Anticommuting sets for eight Majorana fermions with nine couplings

The γᵢ are Hermitian, with γᵢγⱼ + γⱼγᵢ = 2δᵢⱼ, and act on 16 states, of both fermion parities. A string is a Hermitian product such as iγ₁γ₂, and squares to 1. Enclose the lowest eigenvalue E₀ of
  (a) H = iγ₂γ₆ − iγ₄γ₇ − iγ₆γ₇ − γ₁γ₂γ₃γ₄ + γ₁γ₂γ₅γ₇ + γ₁γ₄γ₅γ₇ − γ₂γ₃γ₅γ₇ − γ₂γ₄γ₅γ₇ − γ₂γ₄γ₇γ₈
  (b) H = iγ₂γ₆ + iγ₄γ₇ − iγ₆γ₇ − γ₁γ₂γ₃γ₄ + 2γ₁γ₂γ₅γ₇ − γ₁γ₄γ₅γ₇ − γ₂γ₃γ₅γ₇ − γ₂γ₄γ₅γ₇ − γ₂γ₄γ₇γ₈

Bounds are rounded outwards (lower ones down, upper ones up). Percentages come from the rounded numbers as printed.

(a) Giving each term its own lowest eigenvalue, E₀ ≥ −9. These terms anticommute:
  iγ₂γ₆ with iγ₆γ₇, γ₁γ₂γ₃γ₄, γ₁γ₂γ₅γ₇, γ₂γ₃γ₅γ₇, γ₂γ₄γ₅γ₇, γ₂γ₄γ₇γ₈
  iγ₄γ₇ with iγ₆γ₇, γ₁γ₂γ₃γ₄, γ₁γ₂γ₅γ₇, γ₂γ₃γ₅γ₇
  iγ₆γ₇ with γ₁γ₂γ₅γ₇, γ₁γ₄γ₅γ₇, γ₂γ₃γ₅γ₇, γ₂γ₄γ₅γ₇, γ₂γ₄γ₇γ₈
  γ₁γ₂γ₅γ₇ with γ₁γ₄γ₅γ₇, γ₂γ₃γ₅γ₇, γ₂γ₄γ₅γ₇
  γ₁γ₄γ₅γ₇ with γ₂γ₄γ₅γ₇
  γ₂γ₃γ₅γ₇ with γ₂γ₄γ₅γ₇
  γ₂γ₄γ₅γ₇ with γ₂γ₄γ₇γ₈
A sum Σ aP of mutually anticommuting strings squares to Σ a², so it is at least −√(Σ a²). Splitting the terms into such groups,
  −γ₁γ₂γ₃γ₄ − iγ₄γ₇ ≥ −√(1 + 1) = −√2
  iγ₂γ₆ + γ₁γ₂γ₅γ₇ − γ₂γ₃γ₅γ₇ − γ₂γ₄γ₅γ₇ − iγ₆γ₇ ≥ −√(1 + 1 + 1 + 1 + 1) = −√5
  γ₁γ₄γ₅γ₇ − γ₂γ₄γ₇γ₈ ≥ −2 (term by term)
and E₀ ≥ −2 − √2 − √5 ≥ −5.6503.

Putting a = ⟨P⟩ gives Σ⟨P⟩² ≤ 1 on any such set. These inequalities can be added with weights, even where the sets overlap. The weighted sets
  4 × {iγ₄γ₇, γ₁γ₂γ₃γ₄}
  3 × {iγ₂γ₆, iγ₆γ₇, γ₁γ₂γ₅γ₇, γ₂γ₃γ₅γ₇, γ₂γ₄γ₅γ₇}
  2 × {iγ₄γ₇, iγ₆γ₇, γ₁γ₂γ₅γ₇, γ₂γ₃γ₅γ₇}
  4 × {iγ₆γ₇, γ₁γ₂γ₅γ₇, γ₁γ₄γ₅γ₇, γ₂γ₄γ₅γ₇}
  4 × {iγ₂γ₆, iγ₆γ₇, γ₂γ₄γ₅γ₇, γ₂γ₄γ₇γ₈}
add up to 7⟨iγ₂γ₆⟩² + 6⟨iγ₄γ₇⟩² + 13⟨iγ₆γ₇⟩² + 4⟨γ₁γ₂γ₃γ₄⟩² + 9⟨γ₁γ₂γ₅γ₇⟩² + 4⟨γ₁γ₄γ₅γ₇⟩² + 5⟨γ₂γ₃γ₅γ₇⟩² + 11⟨γ₂γ₄γ₅γ₇⟩² + 4⟨γ₂γ₄γ₇γ₈⟩² ≤ 17. By Cauchy–Schwarz, with each squared coupling divided by its coefficient in that sum,
  ⟨H⟩² ≤ 17·(1/7 + 1/6 + 1/13 + 1/4 + 1/9 + 1/4 + 1/5 + 1/11 + 1/4) = 4712417/180180,
so E₀ ≥ −5.1141.

For an upper bound, start from the uniform mixture with γ₁γ₂γ₃γ₄ = γ₂γ₄γ₇γ₈ = 1, γ₁γ₂γ₅γ₇ = −1. With c = cos θ and s = sin θ, U = exp(iθG/2) has U†PU = cP + i·sPG if P anticommutes with G. Apply U in turn for
  G = iγ₂γ₄, c₁ = 3/5, s₁ = 4/5
  G = γ₁γ₂γ₃γ₇, c₂ = 12/13, s₂ = −5/13
  G = iγ₅γ₈, c₃ = 24/25, s₃ = 7/25
  G = γ₄γ₆γ₇γ₈, c₄ = 24/25, s₄ = −7/25
Only products of the fixed strings have nonzero means in the starting state, so ⟨iγ₂γ₆⟩ = c₃s₄ = −168/625, ⟨iγ₄γ₇⟩ = −s₂ = 5/13, ⟨iγ₆γ₇⟩ = 0, ⟨γ₁γ₂γ₃γ₄⟩ = c₂c₄ = 288/325, ⟨γ₁γ₂γ₅γ₇⟩ = −c₁c₂c₃c₄ = −20736/40625, ⟨γ₁γ₄γ₅γ₇⟩ = −s₁c₃ = −96/125, ⟨γ₂γ₃γ₅γ₇⟩ = s₁c₂c₃c₄ = 27648/40625, ⟨γ₂γ₄γ₅γ₇⟩ = s₃ = 7/25, ⟨γ₂γ₄γ₇γ₈⟩ = c₃c₄ = 576/625. This gives ⟨H⟩ = −168/625 − 5/13 − 288/325 − 20736/40625 − 96/125 − 27648/40625 − 7/25 − 576/625 ≤ −4.7001.

Hence −5.1141 ≤ E₀ ≤ −4.7001, a gap of 8.8% of the trial energy's depth below the spectrum's mean (at 0). Numerically (uncertified) E₀ ≈ −4.9348, so the upper bound has 57% of the slack. In the numerical ground state the sets have Σ⟨P⟩² ≈ 0.93, 0.88, 0.90, 0.99, 0.95. Equality in the bound would need, among other things, ⟨iγ₂γ₆⟩ ≈ −0.47 and ⟨iγ₄γ₇⟩ ≈ 0.55, where that state has −0.36 and 0.48.

(b) Term by term, E₀ ≥ −10. Grouping the terms,
  −γ₁γ₂γ₃γ₄ + iγ₄γ₇ ≥ −√(1 + 1) = −√2
  iγ₂γ₆ + 2γ₁γ₂γ₅γ₇ − γ₂γ₃γ₅γ₇ − γ₂γ₄γ₅γ₇ − iγ₆γ₇ ≥ −√(1 + 4 + 1 + 1 + 1) = −2√2
  −γ₁γ₄γ₅γ₇ − γ₂γ₄γ₇γ₈ ≥ −2 (term by term)
and E₀ ≥ −2 − 3√2 ≥ −6.2427.

The weighted sets
  3 × {iγ₄γ₇, γ₁γ₂γ₃γ₄}
  3 × {iγ₂γ₆, iγ₆γ₇, γ₁γ₂γ₅γ₇, γ₂γ₃γ₅γ₇, γ₂γ₄γ₅γ₇}
  2 × {iγ₄γ₇, iγ₆γ₇, γ₁γ₂γ₅γ₇, γ₂γ₃γ₅γ₇}
  4 × {iγ₆γ₇, γ₁γ₂γ₅γ₇, γ₁γ₄γ₅γ₇, γ₂γ₄γ₅γ₇}
  3 × {iγ₂γ₆, iγ₆γ₇, γ₂γ₄γ₅γ₇, γ₂γ₄γ₇γ₈}
add up to 6⟨iγ₂γ₆⟩² + 5⟨iγ₄γ₇⟩² + 12⟨iγ₆γ₇⟩² + 3⟨γ₁γ₂γ₃γ₄⟩² + 9⟨γ₁γ₂γ₅γ₇⟩² + 4⟨γ₁γ₄γ₅γ₇⟩² + 5⟨γ₂γ₃γ₅γ₇⟩² + 10⟨γ₂γ₄γ₅γ₇⟩² + 3⟨γ₂γ₄γ₇γ₈⟩² ≤ 15. By Cauchy–Schwarz,
  ⟨H⟩² ≤ 15·(1/6 + 1/5 + 1/12 + 1/3 + 4/9 + 1/4 + 1/5 + 1/10 + 1/3) = 95/3,
so E₀ ≥ −5.6274.

For an upper bound, start from the uniform mixture with γ₁γ₂γ₃γ₄ = γ₂γ₄γ₇γ₈ = 1, γ₁γ₂γ₅γ₇ = −1. Apply U in turn for
  G = iγ₅γ₈, c₁ = 24/25, s₁ = 7/25
  G = γ₁γ₂γ₃γ₇, c₂ = 24/25, s₂ = 7/25
  G = γ₂γ₄γ₆γ₈, c₃ = 24/25, s₃ = 7/25
  G = γ₄γ₆γ₇γ₈, c₄ = 24/25, s₄ = −7/25
Then ⟨iγ₂γ₆⟩ = c₁c₃s₄ = −4032/15625, ⟨iγ₄γ₇⟩ = −s₂c₃ = −168/625, ⟨iγ₆γ₇⟩ = c₁s₃ = 168/625, ⟨γ₁γ₂γ₃γ₄⟩ = c₂c₄ = 576/625, ⟨γ₁γ₂γ₅γ₇⟩ = −c₁c₂c₃c₄ = −331776/390625, ⟨γ₁γ₄γ₅γ₇⟩ = ⟨γ₂γ₃γ₅γ₇⟩ = 0, ⟨γ₂γ₄γ₅γ₇⟩ = s₁ = 7/25, ⟨γ₂γ₄γ₇γ₈⟩ = c₁c₃c₄ = 13824/15625. This gives ⟨H⟩ = −4032/15625 − 168/625 − 168/625 − 576/625 + 2·(−331776/390625) − 7/25 − 13824/15625 ≤ −4.5806.

Hence −5.6274 ≤ E₀ ≤ −4.5806, a gap of 23% of the trial energy's depth below the spectrum's mean (at 0). Numerically E₀ ≈ −4.7714, so the lower bound has 82% of the slack. In the ground state the sets have Σ⟨P⟩² ≈ 0.78, 0.87, 0.90, 0.81, 0.94. Equality in the bound would need, among other things, ⟨γ₂γ₃γ₅γ₇⟩ ≈ 0.53, ⟨γ₁γ₄γ₅γ₇⟩ ≈ 0.67 and ⟨γ₁γ₂γ₃γ₄⟩ ≈ 0.89, where that state has 0.003, 0.29 and 0.70.